Rydberg blockade on a 13-site patch of the triangular lattice, at detuning Δ = 0

13 atoms sit on a triangular grid of spacing 1 (dots are empty):
   .   .   1   2   3
 4   .   .   5   .
   6   7   8   .   .
 .   9   .  10  11
   .   .   .  12   .
 .   .   .  13   .
A radius of 1.3 blockades 15 pairs: 1–2, 1–5, 2–3, 2–5, 4–6, 5–8, 6–7, 6–9, 7–8, 7–9, 8–10, 10–11, 10–12, 11–12, 12–13. No such pair may be doubly excited. In units of half the Rabi frequency, H = −Σ σˣᵢ − Δk on the allowed configurations, where k counts excited atoms and Δ = 0. Bound the lowest energy E₀.

Bounds, including those on Hψ/ψ, ⟨k⟩ and the cliques' levels, are rounded outwards (lower ones down, upper ones up). Widths come from the printed bounds.

Keeping the blockade only inside the cliques {1,2,5}, {3}, {4}, {6,7,9}, {8}, {10,11,12}, {13} enlarges the space, which can only lower the energy. Each clique is then a superatom whose drive grows as √size, with lowest level −√3 > −1.733 and −√1 = −1, so E₀ ≥ −3×1.733 − 4×1 = −9.199.

Off-diagonal elements are ≤ 0, so E₀ ≥ min Hψ/ψ for any ψ > 0 (Barta). The N(k) configurations with k excitations leave at most F(k) atoms free to be excited. Take ψ = 0.73ᵏ. Then Hψ/ψ (last column) is lowest for an excited set that leaves the most free:
k | N | such a set | its free atoms | F | −k/0.73 − 0.73F ≥
0 | 1 | {} | {1…13} | 13 | −9.49
1 | 13 | {3} | {1,4…13} | 11 | −9.4
2 | 63 | {1,3} | {4,6…13} | 9 | −9.31
3 | 142 | {1,3,4} | {7…13} | 7 | −9.22
4 | 153 | {1,3,4,9} | {8,10,11,12,13} | 5 | −9.13
5 | 78 | {1,3,4,8,9} | {11,12,13} | 3 | −9.04
6 | 17 | {1,3,4,8,9,11} | {13} | 1 | −8.95
7 | 1 | {1,3,4,8,9,11,13} | {} | 0 | −9.59
So this ψ gives E₀ ≥ −9.59. From above, ψ = 0.65ᵏ weights the rows by N×0.4225ᵏ ≈ 1, 5.49, 11.2, 10.7, 4.88, 1.05, 0.0967, 0.00240. The unrounded weights give ⟨k⟩ ≥ 2.479, so E₀ ≤ −(2/0.65)⟨k⟩ ≤ −7.62.

Now let ψ be any function of k. Barta gives E₀ ≥ −9.2 if every ratio r(k) = ψ(k+1)/ψ(k) has F(k)r(k) ≤ 9.2 − k/r(k−1). Rounding each down:
  r(0) = 9.2/13 → 0.707
  r(1) = (9.2 − 1/0.707)/11 → 0.707
  r(2) = (9.2 − 2/0.707)/9 → 0.707
  r(3) = (9.2 − 3/0.707)/7 → 0.708
  r(4) = (9.2 − 4/0.708)/5 → 0.71
  r(5) = (9.2 − 5/0.71)/3 → 0.719
  r(6) = (9.2 − 6/0.719)/1 → 0.855
and finally 9.2 − 7/0.855 ≈ 1.0 ≥ 0. This is a tridiagonal eigenproblem with squared off-diagonals (k+1)F(k) = 13, 22, 27, 28, 25, 18, 7. Rayleigh's upper bound replaces F(k) by its mean (k+1)N(k+1)/N(k), giving 13, 2²×63/13 ≈ 19.4, 3²×142/63 ≈ 20.3, 4²×153/142 ≈ 17.2, 5²×78/153 ≈ 12.7, 6²×17/78 ≈ 7.85, 7²×1/17 ≈ 2.88.

Or each excited atom brings its own factor:
atoms | neighbours | factor | true occupation ≈
3, 4, 13 | 3: {2} | 0.91 | 0.42
1, 9, 11 | 1: {2,5} | 0.72 | 0.29
2, 6, 12 | 2: {1,3,5} | 0.4 | 0.06
5, 7, 10 | 5: {1,2,8} | 0.56 | 0.12
8 | 8: {5,7,10} | 0.83 | 0.21
Of the 468 configurations, none is worse than the first of these three:
  {2,6,8,12} excited, none free: −3/0.4 − 1/0.83 ≥ −8.705
  {1,3,6,8,12} excited, none free: −1/0.72 − 1/0.91 − 2/0.4 − 1/0.83 ≥ −8.693
  {1,3,4,8,9,12} excited, none free: −2/0.72 − 2/0.91 − 1/0.83 − 1/0.4 ≥ −8.681
So E₀ ≥ −8.705, against −9.59 with one factor.

Barta's and Rayleigh's bounds, each optimized separately, with parameters counted after symmetry and widths relative to the 7.9289 that driving provably gains:
  ψ(k), from the two tridiagonal eigenvalues (7 parameters): [−9.1942, −7.6463], 20%
  a factor per excited atom (5 parameters): [−8.6348, −7.9120], 9.1%
  × a function of k (11 parameters): [−8.3407, −7.9152], 5.4%
  × a factor per free atom (14 parameters): [−7.9939, −7.9282], 0.83%
  × pair factors at distance 2 in the blockade graph (17 parameters): [−7.9729, −7.9284], 0.56%
  eigenvector (all 468 configurations): [−7.9290, −7.9289]

Eigenvectors also give E₀ ≥ −7.2618 at Δ = −0.25 and −8.6869 at 0.25. By concavity in Δ, the ground state's ⟨k⟩ lies between 4(7.9289 − 7.2618) = 2.6684 and 4(8.6869 − 7.9289) = 3.032.